Temple's bound by hand for the lowest S level of charges −2, −1, +5 with masses 8, 1, 72

Particles 1, 2 and 3 have charges −2, −1, +5 and masses 8, 1, 72, and move in continuous space. With ħ = 1,
H = p₁²/16 + p₂²/2 + p₃²/144 − 10/r₁ − 5/r₂ + 2/r₁₂,
where r₁ and r₂ are measured from particle 3 and p₃ = −p₁ − p₂.
The S sector has L = 0 and even parity. Its continuum starts at E∞ = −360, the 1s energy of the pair (1, 3), whose reduced mass is 7.2. Enclose its lowest level E₁ with a single exponential, relative to the binding energy B = E∞ − E₁.

Bounds are rounded outwards (lower ones down, upper ones up). Gaps and the final percentages come from the printed numbers.

Removing the recoil. Particle 3's kinetic energy and a share of particle 1's attraction form a hydrogenic problem, so p₃²/144 − 1/r₁ ≥ −72 × 1²/2. That leaves an atom with a fixed centre:
H ≥ H′ = p₁²/16 + p₂²/2 − 9/r₁ − 5/r₂ + 2/r₁₂ − 36

The next level. Removing the positive term 2/r₁₂ lowers the first levels to −372.5 (1s1s), −363.125 (1s2s) and −361.3888… (1s3s). On 1s1s and 1s2s, r₁₂ has the matrix D ≈ [0.30096, −0.11154; −0.11154, 1.2002], and by Cauchy–Schwarz 1/r₁₂ is at least the operator that is D⁻¹ on them and 0 elsewhere (Bazley's projection). Adding 2D⁻¹ to their energies gives [−365.6175, 0.6396; 0.6396, −361.3992], with eigenvalues −365.712 and −361.304. 1s3s and the higher states stay put, so, rounding down, E₂ ≥ −361.39. With no level in between, (H − E₁)(H + 361.39) ≥ 0, which is Temple's E₁ ≥ ⟨H⟩ − σ²/(−361.39 − ⟨H⟩) for a state with ⟨H⟩ < −361.39 and variance σ².

An uncorrelated function. Take φ = exp(−72r₁ − 2.6r₂), with θᵢ the angle at particle i:
Hφ/φ ≈ −363.427 − 851/(360r₂) + 2/r₁₂ − 2.6 cos θ₃.
Here ⟨1/r₂⟩ = 2.6, ⟨1/r₁₂⟩ ≈ 2.5938 and ⟨cos θ₃⟩ = 0, so ⟨H⟩ ≈ −363.427 − 6.146 + 5.188 = −364.385, which rounds up to −364.38. Also ⟨1/r₁₂²⟩ ≈ 13.338, ⟨1/r₂²⟩ = 13.52, ⟨1/(r₂r₁₂)⟩ ≈ 12.821, ⟨cos² θ₃⟩ = 1/3 and ⟨cos θ₃/r₁₂⟩ ≈ 0.084410. The covariances of 1/r₂, 1/r₁₂ and cos θ₃ are
[6.760, 6.077, 0; 6.077, 6.610, 0.08441; 0, 0.08441, 0.3333].
Weighted by the coefficients in Hφ/φ, the diagonal gives 37.77 + 26.44 + 2.25 and the cross terms −58.34, so σ² ≈ 8.12. Subtracting 8.12/2.99 gives −367.10 ≤ E₁ ≤ −364.38.

A correlated function. Take φ = exp(−72r₁ − 2.4r₂ − 0.1r₁₂):
Hφ/φ ≈ −362.926 − 77/(30r₂) + 2.1125/r₁₂ − 0.9 cos θ₁ − 0.24 cos θ₂ − 2.4 cos θ₃.
Here ⟨1/r₂⟩ ≈ 2.500, ⟨1/r₁₂⟩ ≈ 2.495, ⟨cos θ₁⟩ ≈ 0.03326, ⟨cos θ₂⟩ ≈ 0.9978 and ⟨cos θ₃⟩ ≈ 0.001386, so ⟨H⟩ ≈ −362.926 − 6.417 + 5.271 − 0.030 − 0.239 − 0.003 = −364.344, which rounds up to −364.34. The covariances of 1/r₂, 1/r₁₂, cos θ₁, cos θ₂ and cos θ₃ are
[6.245, 5.642, 0.07836, −0.02091, −2.904e-5; 5.642, 6.125, −6.852e-4, −0.02056, 0.07836; 0.07836, −6.852e-4, 0.3331, −2.855e-4, −0.3320; −0.02091, −0.02056, −2.855e-4, 2.556e-4, −2.904e-4; −2.904e-5, 0.07836, −0.3320, −2.904e-4, 0.3333].
Weighted by the coefficients in Hφ/φ, the diagonal gives 41.141 + 27.334 + 0.270 + 0.00001 + 1.920 and the cross terms −63.053, so σ² ≈ 7.612. Subtracting 7.612/2.95 gives −366.93 ≤ E₁ ≤ −364.34.

For scale, a separate calculation with 111 Hylleraas terms gives −364.46317 ≤ E₁ ≤ −364.46266, whose upper end gives B ≈ 4.46. These are several choices of exp(−αr₁ − βr₂ + γr₁₂), some tuned on a coarse grid:
choice | α, β, γ | E₁ ≤ | σ² | E₁ ≥ | gap/B
hydrogenic | 72, 4.9315…, 0 | −362.544 | 94.3 | −444.3 | 18
tuned for ⟨H⟩ at γ = 0 | 72, 3, 0 | −364.45 | 8.82 | −367.34 | 0.65
tuned for Temple at γ = 0 | 72, 2.6, 0 | −364.38 | 8.12 | −367.10 | 0.61
tuned for ⟨H⟩ | 72, 3, 0 | −364.45 | 8.82 | −367.34 | 0.65
tuned for Temple | 72, 2.4, −0.1 | −364.34 | 7.612 | −366.93 | 0.58
exact cusps | 72, 4.9315…, 16/9 | −364.15 | 145 | −416.7 | 12

One more term, ψ = (1 + t f) exp(−72r₁ − 2.4r₂ − 0.1r₁₂), with t chosen for the lower bound:
f | t | E₁ ≤ | σ² | E₁ ≥ | gap/B
r₁r₂ cos θ₃ | 0.16 | −364.34 | 7.18 | −366.78 | 0.55
r₂² | 2.1 | −362.99 | 4.70 | −365.93 | 0.66
The table leaves out f = r₁₂, r₁₂², (r₁ − r₂)², r₁r₂, r₁, r₂ and (r₁₂ − r₂), each of which removes under 3% of the lower bound's error. For f = r₂², in Lehmann's form, E₁ ≥ −361.39 + ‖(H + 361.39)ψ‖²/⟨ψ|H + 361.39|ψ⟩ ≈ −361.39 − (16.34 + 7.488t + 1.904t²)/(2.954 + 2.266t + 0.2746t²), which at t = 2.1 is at least −365.93.

Measured from −364.46266, that function's upper bound is 33% of B higher and its lower bound 33% lower, against 180% without repulsion. Bazley's small matrix itself gives E₁ ≥ −365.72, which is 28% lower, and so beats every Temple bound from these one- and two-term functions.